The order of the low levels of LiHeH⁴⁺ (isosceles triangle with apex angle 90°, R = 2 bohr)

Two electrons move in the continuum around fixed nuclei: He and H are each a distance R from Li, at an angle of 90°, where R = 2. In atomic units Ĥ = h₁ + h₂ + 1/r₁₂, with h = −∇²/2 − 2/r_He − 3/r_Li − 1/r_H. Energies omit the nuclear repulsion, 3/2 + 6/2 + 2/2.828 ≈ 5.207. The point group is Cs, with He at (1.37, 0, 0), Li at (−0.57, −0.49, 0) and H at (−1.05, 1.46, 0). Levels are numbered 1¹A′, 2¹A′, … in each sector. How much of their order can be proved?

Bounds are rounded outwards (lower ones down, upper ones up). Gaps come from the printed numbers.

The states of h below −0.93 are counted by the eigenvalues above 1 of its Birman–Schwinger kernel. Expanding that in 1950 Sturmians, with a bound on the rest, shows that eigenvalue number 28 is at most 0.976, so there are only 27: 18×a′ + 9×a″. Gaussian orbitals |i⟩ approximate those, and 6×a′ + 2×a″ more allow for correlation. Bounds on their residuals prove h ≥ Σ eᵢ|i⟩⟨i| − 0.93(1 − P), where P projects on all 35. These are the main ones used below, with their radius about the centre of charge, their mean inverse distance from each kind of centre (which shows where they sit) and their e:

orbital | √⟨r²⟩ | ⟨1/r_He⟩ | ⟨1/r_Li⟩ | ⟨1/r_H⟩ | e
1a′ | 0.920 | 0.51 | 2.98 | 0.50 | −6.015
2a′ | 1.47 | 1.96 | 0.60 | 0.37 | −3.901
3a′ | 1.64 | 0.48 | 0.75 | 1.01 | −2.827
1a″ | 1.62 | 0.53 | 0.80 | 0.46 | −2.508
4a′ | 1.6 | 0.84 | 0.85 | 0.44 | −2.329
5a′ | 2.1 | 0.45 | 0.80 | 0.44 | −2.251

Without repulsion a configuration has its bare energy, the sum of its e. A state with an electron outside P is only known to lie above −6.015 − 0.93 = −6.945, a ceiling on every bound from these orbitals. Bazley's projection restores part of the repulsion: by Cauchy–Schwarz, 1/r₁₂ is at least the operator that is (Q r₁₂ Q)⁻¹ on a set Q of configurations and 0 elsewhere, so that replacement lowers every level. Here Q holds all 1225 products, and the true Ĥ in the same space gives upper bounds (25 s). Each gap is relative to the level's distance below the one-electron ion at −6.011.

level | leading configuration (uncertified) | its bare energy | lower | upper | gap
1¹A′ | (1a′)² 95% | −6.015 − 6.015 = −12.030 | −10.472 | −10.316 | 3.6%
1³A′ | 1a′ 2a′ over 99% | −6.015 − 3.901 = −9.916 | −9.385 | −9.363 | 0.66%
2¹A′ | 1a′ 2a′ 95% | −6.015 − 3.901 = −9.916 | −9.342 | −9.303 | 1.2%
2³A′ | 1a′ 3a′ 96% | −6.015 − 2.827 = −8.842 | −8.236 | −8.219 | 0.77%
3¹A′ | 1a′ 3a′ 93% | −6.015 − 2.827 = −8.842 | −8.185 | −8.151 | 1.6%
1³A″ | 1a′ 1a″ 94% | −6.015 − 2.508 = −8.523 | −7.873 | −7.853 | 1.1%
1¹A″ | 1a′ 1a″ 89% | −6.015 − 2.508 = −8.523 | −7.829 | −7.796 | 1.8%
3³A′ | 1a′ 5a′ 67% | −6.015 − 2.251 = −8.266 | −7.691 | −7.669 | 1.3%
4³A′ | 1a′ 4a′ 68% | −6.015 − 2.329 = −8.344 | −7.665 | −7.639 | 1.6%
4¹A′ | 1a′ 5a′ 80% | −6.015 − 2.251 = −8.266 | −7.633 | −7.597 | 2.3%
5¹A′ | 1a′ 4a′ 88% | −6.015 − 2.329 = −8.344 | −7.603 | −7.549 | 3.5%

The same calculation puts every other level at −7.440 or above, so exactly 6·1 + 5·3 = 21 states lie lower, counting each level's spin and spatial degeneracy. The proved order is 1¹A′ < 1³A′ < 2¹A′ < 2³A′ < 3¹A′ < 1³A″ < 1¹A″ < 3³A′ < 4³A′ < {4¹A′, 5¹A′}, with overlapping enclosures in braces. Repulsion puts 3³A′ below 5¹A′, although 1a′ 5a′ starts 0.078 above 1a′ 4a′.

Separate Temple–Lehmann bounds with correlated Gaussians narrow 1¹A′ to [−10.3287950, −10.3287568], 1³A′ to [−9.3644150, −9.3643616], 2¹A′ to [−9.30697, −9.30675] and 1³A″ to [−7.857255, −7.856495].

Where one configuration makes up at least half of both a triplet and a singlet of the same symmetry, the best of these enclosures test Hund's rule. The means are those of the pure configuration in each spin:

configuration | levels | ⟨r₁₂⟩ | ⟨1/r₁₂⟩ | singlet − triplet | lower level
1a′ 2a′ | 1³A′, 2¹A′ | 2.00, 1.95 | 0.550, 0.607 | [0.0573916, 0.0576650] | triplet
1a′ 3a′ | 2³A′, 3¹A′ | 1.78, 1.71 | 0.656, 0.761 | [0.034, 0.085] | triplet
1a′ 1a″ | 1³A″, 1¹A″ | 1.66, 1.56 | 0.718, 0.835 | [0.027495, 0.061255] | triplet
1a′ 5a′ | 3³A′, 4¹A′ | 1.84, 1.78 | 0.644, 0.771 | [0.036, 0.094] | triplet
1a′ 4a′ | 4³A′, 5¹A′ | 1.69, 1.59 | 0.730, 0.880 | [0.036, 0.116] | triplet